Which operators carry a lower bound: one C–C π bond and one C–H σ bond of vinylcyclopropane

Vinylcyclopropane (C₅H₈, SMILES C=CC1CC1, with its heavy atoms numbered from the left). Bond lengths in Å: C1–C2 1.32; C1–H7 1.08. We keep 4 electrons in 4 atom-centred combinations of RHF/6-31G orbitals, and freeze the other 34. They are 1 = sp(C1→H7), 2 = s(H7), 3 = p(C1), 4 = p(C2).

Let a_p and b_p remove an up and a down electron from orbital p, and E_pq = a_p†a_q + b_p†b_q. Then H = Σ h_pq E_pq + ½ Σ (pq|rs) (E_pq E_rs − δ_qr E_ps) is defined by these rounded integrals, with h_pq = h_qp and (pq|rs) = (qp|rs) = (rs|pq). Any others are set to zero. That can drop small repulsion integrals, apart from their mean field, which we add to h. With that and the rounding, this H is only a model of the active space. Energies are in millihartree.
h11 = −1825, h22 = −1446, h33 = −1613, h44 = −1193, h12 = −433, h34 = −134
(11|11) = 809, (11|22) = 498, (11|33) = 604, (11|44) = 317, (22|22) = 819, (22|33) = 374, (22|44) = 229, (33|33) = 594, (33|44) = 330, (44|44) = 617
(12|12) = 13, (13|13) = 67, (23|23) = 4, (34|34) = 6
(11|34) = −19, (22|12) = 21, (22|34) = −6, (33|12) = −11, (33|34) = −12, (44|12) = −7, (44|34) = −13
(13|14) = −6, (13|23) = 3

E₀ is the lowest energy of this finite-basis H for 4 electrons with total spin 0. ⟨H⟩ is linear in the moments γ_pq = ⟨E_pq⟩ and Γ(pq|rs) = ⟨E_pq E_rs⟩ − δ_qr γ_ps, the spin-free one- and two-electron reduced density matrices (RDMs). As H is real, we can take the state to be real, with γ_pq = γ_qp and Γ(pq|rs) = Γ(rs|pq) = Γ(qp|sr). Minimizing ⟨H⟩ over all values of the moments that meet a chosen set of necessary conditions is a semidefinite program, and gives a lower bound (the variational 2-RDM method, or bootstrap).

Our operators are the excitations E_pq, the triplet excitations M_pq = √6 b_p†a_q, the singlet pairs S_pq = b_q a_p + b_p a_q, the triplet pairs T_pq = √6 a_q a_p, the hole pairs S† and T†, and c_p = √2 a_p and c†. The square roots only clear fractions. Averaging a state over all directions of its spin leaves γ and Γ unchanged, so we always do so, for trial states too. Then γ and Γ determine the averages of our operators' products. Normal ordering gives
⟨E_pq†E_rs⟩ = δ_pr γ_qs + Γ(qp|rs)
⟨M_pq†M_rs⟩ = 3δ_pr γ_qs − Γ(qp|rs) − 2Γ(qs|rp)
⟨S_pq†S_rs⟩ = Γ(pr|qs) + Γ(ps|qr)
⟨T_pq†T_rs⟩ = Γ(pr|qs) − Γ(ps|qr)
For holes, add 2δ_pq w_rs + 2δ_rs w_pq − δ_ps w_rq − δ_rq w_ps to each Γ(pq|rs), where w = δ − γ.

The N-representability conditions that we impose are:
- Sum rules, two for the number of electrons and one for the total spin: R = Σ γ_pp − 4, R_pq = Σ_r Γ(pq|rr) − 3γ_pq and V_pq = Σ_r Γ(pr|rq) are zero.
- Box bounds: 0 ≤ γ_pp ≤ 2, 0 ≤ Γ(pp|qq) ≤ 4, and any other γ is within ±1 and Γ within ±2.
- ⟨A†A⟩ ≥ 0 for each single operator A above.
- The square O†O has ⟨O†O⟩ ≥ 0 for every real combination O of the operators in a chosen basis, so that their moment matrix ⟨A†B⟩ is positive semidefinite. It has a block for each type of operator, and the constant 1 counts as type E. Complete blocks give the P (S, T), Q (S†, T†) and G (E, M) conditions.

This H is small enough to diagonalize, so we do that first. To make a trial state, we take the main kets of the exact lowest state, and optimize and round their amplitudes. This trial state, which we don't normalize, gives an upper bound. In its kets, pq creates the singlet pair a_p†b_q† + a_q†b_p†, and pp creates a_p†b_p†.
ψ = 100|12 34⟩ + 92|11 34⟩ + 71|22 34⟩ + 70|12 33⟩ + 63|11 33⟩ + 63|11 44⟩ + 61|12 44⟩ + 55|22 33⟩ + 41|22 44⟩ + 6|13 24⟩ − 4|33 44⟩
Its energy is U ≈ −4718.850, and its correlation energy, counted from the determinant of its most occupied natural orbitals, is 43. The orbitals hold 1.11, 0.89, 1.04 and 0.96 electrons. By the gap we mean U minus the lower bound, and by a gain or loss a rise or fall of the lower bound. We also use E₀ to judge our progress and decide when to stop.

We start with all 73 operators in the basis. The bound is then −4720.515, and the gap is 1.665. Adding the T1 and T2 conditions as well, ⟨O†O + OO†⟩ ≥ 0 for every cubic O, would leave 0.056. The question is which of our operators the bound needs, if we let the gap grow to a limit of about 7.3. Choices are made before rounding, and ties or very near ties are broken arbitrarily. Gains, losses and computed bounds follow from the rounded gaps, so a very small gain or loss shows as zero. Moments, matrix entries, weights and other diagnostics are each rounded from unrounded values, so they can disagree in the last digits, or show as zero when small. Numbers are computed in floating point unless they are called proved. Proved bounds are rounded outwards, and the windows between them come from the printed numbers, as do percentages. By the minimizer we mean the optimal moments, taken near their analytic centre if they aren't unique.

Leaving aside the smallest blocks:
block | operators | gap without it | gap with no other block
E | 17 | 23.90 | 51.7
M | 16 | 4.62 | 50.2
S | 10 | 2.632 | 349
S† | 10 | 2.680 | 296.3
T | 6 | 1.665 | 731
T† | 6 | 1.665 | 731

The dual solution is a certificate: it writes ⟨H⟩ as the bound plus nonnegative terms, such as weighted squares. A term's slack is its value in ψ, so the slacks add up to the gap and show where the bound, or ψ, falls short. In a tight certificate, an operator's square can therefore have a large weight only if the operator nearly annihilates ψ. A certificate's split into squares isn't unique, so squares that we quote in different places can come from different splits.

These are some of the certificate's main squares:
weight | operator | slack
376 | E22 + 0.47 E12 − 0.36 E21 − 0.99 + … | 0.11
181 | E44 − 0.44 E11 + 0.35 E34 − 0.57 + … | 0.09
90 | M22 + 0.61 M12 + 0.59 M44 − 0.59 M21 + … | 0.05
67 | E11 − 0.47 E12 + 0.36 E21 − 0.99 + … | 0.02
38 | S12† + 0.85 S11† + 0.4 S22† + 0.28 S33† + … | 0.04
33 | M34 − 0.67 M33 + 0.45 M12 + 0.3 M21 + … | 0.07
30 | S34 − 0.9 S33 − 0.55 S44 − 0.26 S11 + … | 0.03
The operator E22 − 0.9 E21 takes an electron from the antibonding combination of s(H7) and sp(C1→H7), φ2 − 0.9φ1 (where φ_p is orbital p), which holds only 0.017 electrons. So its square averages to only 0.047 in ψ, against 1.2 for E22 alone.
The operator M22 − 0.9 M21 takes an electron from the antibonding combination of s(H7) and sp(C1→H7), φ2 − 0.9φ1, which holds only 0.017 electrons. So its square averages to only 0.043 in ψ, against 1.7 for M22 alone.
The operator E11 − 1.1 E12 takes an electron from the antibonding combination of sp(C1→H7) and s(H7), φ1 − 1.1φ2, which holds only 0.017 electrons. So its square averages to only 0.051 in ψ, against 1.6 for E11 alone.

We first remove the whole of blocks T, c and c†, which leaves a gap of 1.665. We then try removing each operator in turn, and drop E33, M11, M13, M14, M23, M24, M31, M32, M41, M42, S13†, S14†, S23†, S24†, T13†, T14†, T23† and T24†, which add little. That leaves a gap of 1.668. From here we remove one operator at a time. Removing an operator is like adding an infinite ε to its diagonal entry in the moment matrix. As ε grows, the bound falls at the rate Z, the operator's diagonal entry in the certificate's Gram matrix. But Z shrinks as other operators take over, at first over the range r = −Z/(dZ/dε). So Zr is a rough guide to the loss. It is usually too low, and far too low if the others can't take over fully. One extra solve gives Z and r for every operator, from the interior-point solver's Hessian on the central path at a barrier weight of gap/200. The first time, we try every removal by solving again. After that we try the four with the least Zr, five at random, and those that lost least when last tried. We take the one that loses least, and the tables show it with a random sample of the others that we tried.

With 41 operators left, the gap is 1.668. We try 41 removals, and show 8.
operator | Z | r | Zr | loss
E11 | 101 | 0.00043 | 0.043 | 0.164
E23 | 2.8 | 0.0082 | 0.023 | 0.037
E32 | 3.6 | 0.0073 | 0.026 | 0.033
E41 | 1.7 | 0.011 | 0.019 | 0.017
M12 | 57 | 0.0083 | 0.47 | 0.641
M21 | 44 | 0.011 | 0.48 | 0.571
M43 | 13 | 0.0022 | 0.029 | 0.545
S22† | 7.5 | 0.0020 | 0.015 | 0.016
We remove S22†, which puts a singlet pair into s(H7). That makes the constant matter more: its loss rises from 0.092 to 0.181.
The new minimizer has Γ(14|24) = −0.017 (−0.006 in ψ; coefficient 0 in ⟨H⟩). For A = S22†, B = S44†, C = S12† and D = S34†,
⟨A†A⟩ = 4 − 4γ22 + 2Γ(22|22) = 1.0456
⟨A†B⟩ = 2Γ(24|24) = −0.0066, ⟨B†B⟩ = 4 − 4γ44 + 2Γ(44|44) = 0.7046
⟨A†C⟩ = −2γ12 + 2Γ(12|22) = −1.1053, ⟨B†C⟩ = 2Γ(14|24) = −0.0348, ⟨C†C⟩ = 2 − γ11 − γ22 + Γ(11|22) + Γ(12|21) = 1.1712
⟨A†D⟩ = 2Γ(23|24) = 0.0377, ⟨B†D⟩ = −2γ34 + 2Γ(34|44) = −0.9827, ⟨C†D⟩ = Γ(13|24) + Γ(14|23) = 0.0114, ⟨D†D⟩ = 2 − γ33 − γ44 + Γ(33|44) + Γ(34|43) = 1.3743
So O = A + B + 0.94C + 0.7D has ⟨O†O⟩ = −0.0061, against 0.0019 in ψ.

Next we remove E41, which leaves a gap of 1.686.

With 39 operators left, the gap is 1.686. We try 10 removals, and show 7.
operator | Z | r | Zr | loss
E14 | 5.5 | 0.0072 | 0.040 | 0.067
E22 | 360 | 0.0010 | 0.36 | 1.81
E23 | 3.8 | 0.010 | 0.038 | 0.064
M43 | 11 | 0.0023 | 0.025 | 0.707
S12 | 9.2 | 0.0030 | 0.028 | 0.934
S22 | 7.3 | 0.0022 | 0.016 | 0.347
S34† | 6.5 | 0.0056 | 0.036 | 0.745
We remove E23, which moves an electron from p(C1) to s(H7).
The new minimizer has Γ(13|31) = −0.616 (−0.601 in ψ; coefficient 67 in ⟨H⟩, counting every term with this moment) and Γ(24|42) = −0.468 (−0.456 in ψ; coefficient 0 in ⟨H⟩). For A = E13, B = E24, C = E23 and D = E14,
⟨A†A⟩ = γ33 + Γ(13|31) = 0.42351
⟨A†B⟩ = Γ(13|42) = −0.44531, ⟨B†B⟩ = γ44 + Γ(24|42) = 0.49202
⟨A†C⟩ = Γ(13|32) = −0.50384, ⟨B†C⟩ = γ34 + Γ(23|42) = 0.51047, ⟨C†C⟩ = γ33 + Γ(23|32) = 0.6163
⟨A†D⟩ = γ34 + Γ(13|41) = 0.41273, ⟨B†D⟩ = Γ(14|42) = −0.47162, ⟨C†D⟩ = Γ(14|32) = −0.4653, ⟨D†D⟩ = γ44 + Γ(14|41) = 0.4682
So O = A + 0.7B + 0.42C + 0.24D has ⟨O†O⟩ = −0.00038, against 0.018 in ψ.

With 38 operators left, the gap is 1.750. We try 16 removals, and show 5.
operator | Z | r | Zr | loss
1 | 572 | 0.00012 | 0.069 | 0.152
E11 | 91 | 0.00037 | 0.034 | 0.166
E13 | 7.8 | 0.024 | 0.19 | 0.511
M44 | 48 | 0.0013 | 0.062 | 0.051
S44† | 7.5 | 0.0018 | 0.014 | 0.274
We remove M44, which flips the spin in p(C2). That makes E22 matter more: its loss rises from 1.82 to 9.42.
The new minimizer has Γ(34|43) = 0.687 (0.681 in ψ; coefficient 6 in ⟨H⟩) and Γ(23|32) = −0.427 (−0.435 in ψ; coefficient 4 in ⟨H⟩). For A = M33, B = M44, C = M21 and D = M22,
⟨A†A⟩ = 3γ33 − 3Γ(33|33) = 2.0592
⟨A†B⟩ = −Γ(33|44) − 2Γ(34|43) = −2.0608, ⟨B†B⟩ = 3γ44 − 3Γ(44|44) = 2.0621
⟨A†C⟩ = −Γ(12|33) − 2Γ(13|32) = −0.0088, ⟨B†C⟩ = −Γ(12|44) − 2Γ(14|42) = 0.0103, ⟨C†C⟩ = 3γ11 − 2Γ(11|22) − Γ(12|21) = 1.5736
⟨A†D⟩ = −Γ(22|33) − 2Γ(23|32) = −0.0919, ⟨B†D⟩ = −Γ(22|44) − 2Γ(24|42) = 0.0903, ⟨C†D⟩ = 3γ12 − 3Γ(12|22) = 1.6581, ⟨D†D⟩ = 3γ22 − 3Γ(22|22) = 1.7531
So O = A + 0.98B − 0.64C + 0.6D has ⟨O†O⟩ = −0.0030, against 0.0061 in ψ.

Next we remove E14, which leaves a gap of 2.148.

With 36 operators left, the gap is 2.148. We try 14 removals, and show 6.
operator | Z | r | Zr | loss
E13 | 8.2 | 0.033 | 0.27 | 0.575
M22 | 90 | 0.017 | 1.5 | 1.29
M43 | 13 | 0.0044 | 0.057 | 0.85
S34† | 14 | 0.0053 | 0.074 | 0.693
S44† | 33 | 0.0021 | 0.069 | 0.172
T34† | 25 | 0.0015 | 0.038 | 0.654
We remove S44†, which puts a singlet pair into p(C2).
The new minimizer has Γ(14|14) = −0.05 (−0.01 in ψ; coefficient 0 in ⟨H⟩) and Γ(14|24) = −0.04 (−0.01 in ψ; coefficient 0 in ⟨H⟩). For A = S44†, B = S11†, C = S12† and D = S34†,
⟨A†A⟩ = 4 − 4γ44 + 2Γ(44|44) = 0.70
⟨A†B⟩ = 2Γ(14|14) = −0.093, ⟨B†B⟩ = 4 − 4γ11 + 2Γ(11|11) = 0.62
⟨A†C⟩ = 2Γ(14|24) = −0.083, ⟨B†C⟩ = −2γ12 + 2Γ(11|12) = −0.84, ⟨C†C⟩ = 2 − γ11 − γ22 + Γ(11|22) + Γ(12|21) = 1.17
⟨A†D⟩ = −2γ34 + 2Γ(34|44) = −0.99, ⟨B†D⟩ = 2Γ(13|14) = 0.04, ⟨C†D⟩ = Γ(13|24) + Γ(14|23) = 0.06, ⟨D†D⟩ = 2 − γ33 − γ44 + Γ(33|44) + Γ(34|43) = 1.38
So O = A + 0.9B + 0.7C + 0.6D has ⟨O†O⟩ = −0.16, against 0.019 in ψ.

With 35 operators left, the gap is 2.320. We try 11 removals, and show 8.
operator | Z | r | Zr | loss
1 | 953 | 0.00070 | 0.67 | 8.32
E11 | 33 | 0.0031 | 0.10 | 0.519
E13 | 5.3 | 0.041 | 0.22 | 0.69
M12 | 45 | 0.010 | 0.45 | 1.44
S22 | 15 | 0.0024 | 0.036 | 9.06
S34† | 2.2 | 0.024 | 0.053 | 0.522
T12† | 15 | 0.0021 | 0.032 | 0.77
T34† | 25 | 0.0013 | 0.033 | 0.77
We remove E11, which counts the electrons in sp(C1→H7). That makes E44 matter more: its loss rises from 12.12 to 22.14.
The new minimizer has Γ(22|22) = 0.3090 (0.3125 in ψ), γ11 = 1.1074, γ22 = 0.8926, Γ(11|11) = 0.5288 and Γ(11|22) = 0.5787. For O = E11 + E22 − 2,
⟨O†O⟩ = [γ11 + Γ(11|11)] + [γ22 + Γ(22|22)] + 4 + 2Γ(11|22) − 4γ11 − 4γ22 = 1.6362 + 1.2016 + 4.0000 + 1.1574 − 4.4296 − 3.5704 = −0.0048, against 0.00068 in ψ.

With 34 operators left, the gap is 2.839. We try 10 removals, and show 8.
operator | Z | r | Zr | loss
E12 | 110 | 0.070 | 7.7 | 33.3
E13 | 5.1 | 0.038 | 0.19 | 0.74
E32 | 6.6 | 0.048 | 0.32 | 0.69
S24 | 18 | 0.0070 | 0.13 | 0.51
S33 | 20 | 0.024 | 0.48 | 10.14
S44 | 21 | 0.031 | 0.65 | 1.17
S11† | 49 | 0.041 | 2.0 | 15.71
S34† | 0.74 | 0.084 | 0.062 | 0.56
We remove S24, which takes a singlet pair from s(H7) and p(C2).
The new minimizer has Γ(12|34) = 0.82 (0.87 in ψ; coefficient 0 in ⟨H⟩) and Γ(24|42) = −0.487 (−0.456 in ψ; coefficient 0 in ⟨H⟩). For A = S24, B = S13, C = S14 and D = S23,
⟨A†A⟩ = Γ(22|44) + Γ(24|42) = 0.342
⟨A†B⟩ = Γ(12|34) + Γ(14|32) = 0.367, ⟨B†B⟩ = Γ(11|33) + Γ(13|31) = 0.487
⟨A†C⟩ = Γ(12|44) + Γ(14|42) = 0.463, ⟨B†C⟩ = Γ(11|34) + Γ(13|41) = 0.512, ⟨C†C⟩ = Γ(11|44) + Γ(14|41) = 0.621
⟨A†D⟩ = Γ(22|34) + Γ(23|42) = 0.409, ⟨B†D⟩ = Γ(12|33) + Γ(13|32) = 0.512, ⟨C†D⟩ = Γ(12|43) + Γ(13|42) = 0.500, ⟨D†D⟩ = Γ(22|33) + Γ(23|32) = 0.56
So O = A + 0.8B − 0.8C − 0.7D has ⟨O†O⟩ = −0.069, against 0.011 in ψ.

With 33 operators left, the gap is 3.35. We try 9 removals, and show 8.
operator | Z | r | Zr | loss
E32 | 2.0 | 0.025 | 0.050 | 0.26
E44 | 213 | 0.014 | 3.0 | 31.9
M12 | 23 | 0.040 | 0.92 | 2.08
M43 | 7.7 | 0.014 | 0.11 | 1.08
S12† | 26 | 0.11 | 2.9 | 12.19
S34† | 1.0 | 0.031 | 0.031 | 0.46
T12† | 24 | 0.0011 | 0.026 | 0.47
T34† | 48 | 0.00055 | 0.026 | 0.47
We remove E32, which moves an electron from s(H7) to p(C1).
The new minimizer has Γ(13|31) = −0.64 (−0.60 in ψ; coefficient 67 in ⟨H⟩) and Γ(13|23) = −0.027 (−0.005 in ψ; coefficient 6 in ⟨H⟩). For A = E13, B = E24, C = E31 and D = E32,
⟨A†A⟩ = γ33 + Γ(13|31) = 0.395
⟨A†B⟩ = Γ(13|42) = −0.429, ⟨B†B⟩ = γ44 + Γ(24|42) = 0.468
⟨A†C⟩ = Γ(13|13) = −0.018, ⟨B†C⟩ = Γ(13|24) = 0.029, ⟨C†C⟩ = γ11 + Γ(13|31) = 0.467
⟨A†D⟩ = Γ(13|23) = −0.027, ⟨B†D⟩ = Γ(23|24) = −0.015, ⟨C†D⟩ = γ12 + Γ(13|32) = 0.476, ⟨D†D⟩ = γ22 + Γ(23|32) = 0.496
So O = A + B − 0.9C + 0.9D has ⟨O†O⟩ = −0.081, against 0.062 in ψ.

With 32 operators left, the gap is 3.61. We try 10 removals, and show 6.
operator | Z | r | Zr | loss
E42 | 5.0 | 0.023 | 0.12 | 0.80
S44 | 23 | 0.014 | 0.32 | 1.11
S33† | 4.7 | 0.017 | 0.080 | 6.52
S34† | 1.1 | 0.026 | 0.029 | 0.34
T12† | 27 | 0.0010 | 0.027 | 0.78
T34† | 45 | 0.00061 | 0.027 | 0.78
We remove S34†, which puts a singlet pair into p(C1) and p(C2).
The new minimizer has Γ(13|13) = −0.04 (−0.01 in ψ; coefficient 67 in ⟨H⟩) and Γ(13|14) = −0.024 (0.008 in ψ; coefficient −12 in ⟨H⟩). For A = S33†, B = S11†, C = S12† and D = S34†,
⟨A†A⟩ = 4 − 4γ33 + 2Γ(33|33) = 0.55
⟨A†B⟩ = 2Γ(13|13) = −0.081, ⟨B†B⟩ = 4 − 4γ11 + 2Γ(11|11) = 0.63
⟨A†C⟩ = 2Γ(13|23) = −0.02, ⟨B†C⟩ = −2γ12 + 2Γ(11|12) = −0.84, ⟨C†C⟩ = 2 − γ11 − γ22 + Γ(11|22) + Γ(12|21) = 1.16
⟨A†D⟩ = −2γ34 + 2Γ(33|34) = −0.86, ⟨B†D⟩ = 2Γ(13|14) = −0.05, ⟨C†D⟩ = Γ(13|24) + Γ(14|23) = 0.04, ⟨D†D⟩ = 2 − γ33 − γ44 + Γ(33|44) + Γ(34|43) = 1.37
So O = A + 0.9B + 0.6C + 0.6D has ⟨O†O⟩ = −0.16, against 0.006 in ψ.

With 31 operators left, the gap is 3.95. We try 10 removals, and show 6.
operator | Z | r | Zr | loss
1 | 728 | 0.019 | 14 | 131.2
E22 | 483 | 0.076 | 37 | 86.6
E31 | 3.4 | 0.012 | 0.041 | 0.20
M22 | 48 | 0.045 | 2.2 | 2.14
S33† | 1.9 | 2.0 | 3.8 | 6.30
T34† | 50 | 0.00060 | 0.030 | 0.44
We remove E31, which moves an electron from sp(C1→H7) to p(C1).

With 30 operators left, the gap is 4.15. We try 9 removals, and show 8.
operator | Z | r | Zr | loss
E13 | 10 | 0.13 | 1.3 | 0.65
E42 | 0.44 | 0.42 | 0.18 | 0.28
S12 | 73 | 0.039 | 2.8 | 17.46
S14 | 4.2 | 0.10 | 0.42 | 1.08
S22 | 29 | 0.015 | 0.44 | 10.34
S44 | 28 | 0.011 | 0.31 | 0.65
T12† | 22 | 0.0014 | 0.031 | 0.28
T34† | 50 | 0.00062 | 0.031 | 0.28
We remove E42, which moves an electron from s(H7) to p(C2).

Next we remove these, with the gap after each: T12† → 4.43; T34† → 4.43; E13 → 4.80; E24 → 4.80.

With 25 operators left, the gap is 4.80. We try 12 removals, and show 7.
operator | Z | r | Zr | loss
E43 | 11 | 0.042 | 0.46 | 2.45
M12 | 18 | 0.040 | 0.72 | 2.40
M21 | 29 | 0.056 | 1.6 | 10.12
M34 | 32 | 0.13 | 4.2 | 11.62
S11 | 33 | 0.21 | 6.9 | 40.0
S33 | 45 | 0.068 | 3.1 | 31.5
S44 | 43 | 0.022 | 0.95 | 0.47
We remove S44, which takes a singlet pair from p(C2). That makes E44 matter more: its loss rises from 64.8 to 86.8.

Next we remove S14, which leaves a gap of 5.36.

With 23 operators left, the gap is 5.36. We try 10 removals, and show 5.
operator | Z | r | Zr | loss
E44 | 234 | 0.053 | 12 | 115.4
M43 | 13 | 0.067 | 0.87 | 24.9
S11 | 29 | 0.19 | 5.5 | 43.3
S13 | 44 | 0.058 | 2.6 | 1.57
S22 | 47 | 0.017 | 0.80 | 10.30
We remove S13, which takes a singlet pair from sp(C1→H7) and p(C1).

Next we remove S23, which leaves a gap of 6.93.

Every removal that we try now would take the gap past our limit, so we stop. A check of all the removals shows that the cheapest, of M12, would raise it to 14.15. We end with these 21 operators, for which the bound is −4725.78 and the gap is 6.93:
Block E: 1, E12, E21, E22, E34, E43, E44
Block M: M12, M21, M22, M33, M34, M43
Block S: S11, S12, S22, S33, S34
Block S†: S11†, S12†, S33†

Losses don't add. Two operators that can stand in for each other lose more together than the sum, and two that need each other lose less. We try a random 40 of the 115 pairs that share an orbital or a block. These are the three that lose most relative to the sum, the two that lose least, and three more at random:
A | B | without A | without B | without both
E12 | M21 | 87.4 | 13.15 | 196.1
E21 | S22 | 9.46 | 8.74 | 84.8
E43 | M33 | 36.7 | 82.8 | 165.4
M12 | S12† | 7.22 | 20.64 | 43.1
M22 | M43 | 43.2 | 30.4 | 75.9
S22 | S12† | 8.74 | 20.64 | 57.5
S11† | S12† | 28.4 | 20.64 | 30.5
S11† | S33† | 28.4 | 25.4 | 30.5

For comparison, a greedy search upwards from an empty basis picks these, with the gap after each: S11†, S12†, S22† and S33† → 425; S12 and S22 → 359; E11 and E44 → 295.6; E34 and E43 → 245.4; the constant → 189.0; M12 and M22 → 139.2; S34† → 123.6; M43 → 107.0; M33 → 95.5; M34 → 66.4; E12 → 45.8; S33 → 29.70; M21 → 19.91; M11 → 9.07.

For a proof in whole numbers, we take the conditions that we chose, and leave out operators or split blocks wherever that loses little. We then search for whole numbers near their sum-of-squares certificate for 20⟨H⟩, by lattice reduction and simulated annealing, having found nothing good enough for 2⟨H⟩, 4⟨H⟩ or 10⟨H⟩. Each Gram matrix Z below is given by its lower triangle. It is positive semidefinite, since in Gaussian elimination every pivot is positive, and so Σ Z_AB ⟨A†B⟩ ≥ 0.

1: 18995
E22: −11911 10873
E44: −7160 1105 6084
E12: −5425 5053 387 2365
E21: 4284 −4045 −277 −1871 1518
E34: −2293 203 2104 45 −33 733
E43: 1865 −3 −1864 33 −45 −648 584
Pivots: 18995, 3404, 20, 1.5, 0.31, 0.07, 0.04

M22: 1849
M21: −1111 674
M12: 1049 −629 609
M33: 315 −151 121 602
M34: −90 17 −1 −509 497
M43: 30 1 −17 311 −236 206
Pivots: 1849, 6.4, 14, 5.6, 32, 0.19

S12: 498
S11: −319 313
S22: −262 57 290
S33: −97 162 20 240
S34: 0 −60 0 −167 130
Pivots: 498, 109, 39, 1.1, 0.11

S11†: 605
S12†: 444 326
S33†: 173 127 50
Pivots: 605, 0.16, 0.52

Single squares, with |O|² = O†O: 2278|T34|² + 2850|T34†|²
Sum rules: −13786 R + 7836 R11 − 500 R12 + 3866 R22 + 4244 R33 − 760 R34 − 1496 R44 − 1582 V11 − 1582 V22 + 2922 V33 − 240 V34 + 1582 V44
Subtract the averages of all these from 20⟨H⟩. For example, these coefficients of 20⟨H⟩ split as follows:
γ12: −17320 = −10372 (E) − 6666 (M) − 1776 (S†) + 1500 (sum rules) − 6 (remainder)
γ34: −5360 = −4584 (E) − 3054 (M) + 2280 (sum rules) − 2 (remainder)
Γ(11|34): −760 = −760 (sum rules)
Γ(12|33): −440 = 60 (M) − 500 (sum rules)
Γ(13|31): 1340 = 1340 (sum rules)
The remainder is −94511 − 6γ12 − 2γ34, which by the box bounds is at least −94519.
So E₀ ≥ −94519/20. The computed bound was −4725.78, so this shorter proof gives up 0.17.

With the trial state, we have proved −4725.95 ≤ E₀ ≤ −4718.84, a window of 7.11, or 17% of ψ's correlation energy. Our earlier diagonalization gave E₀ ≈ −4718.90, so the lower bound is off by 7.05 and the upper by 0.06.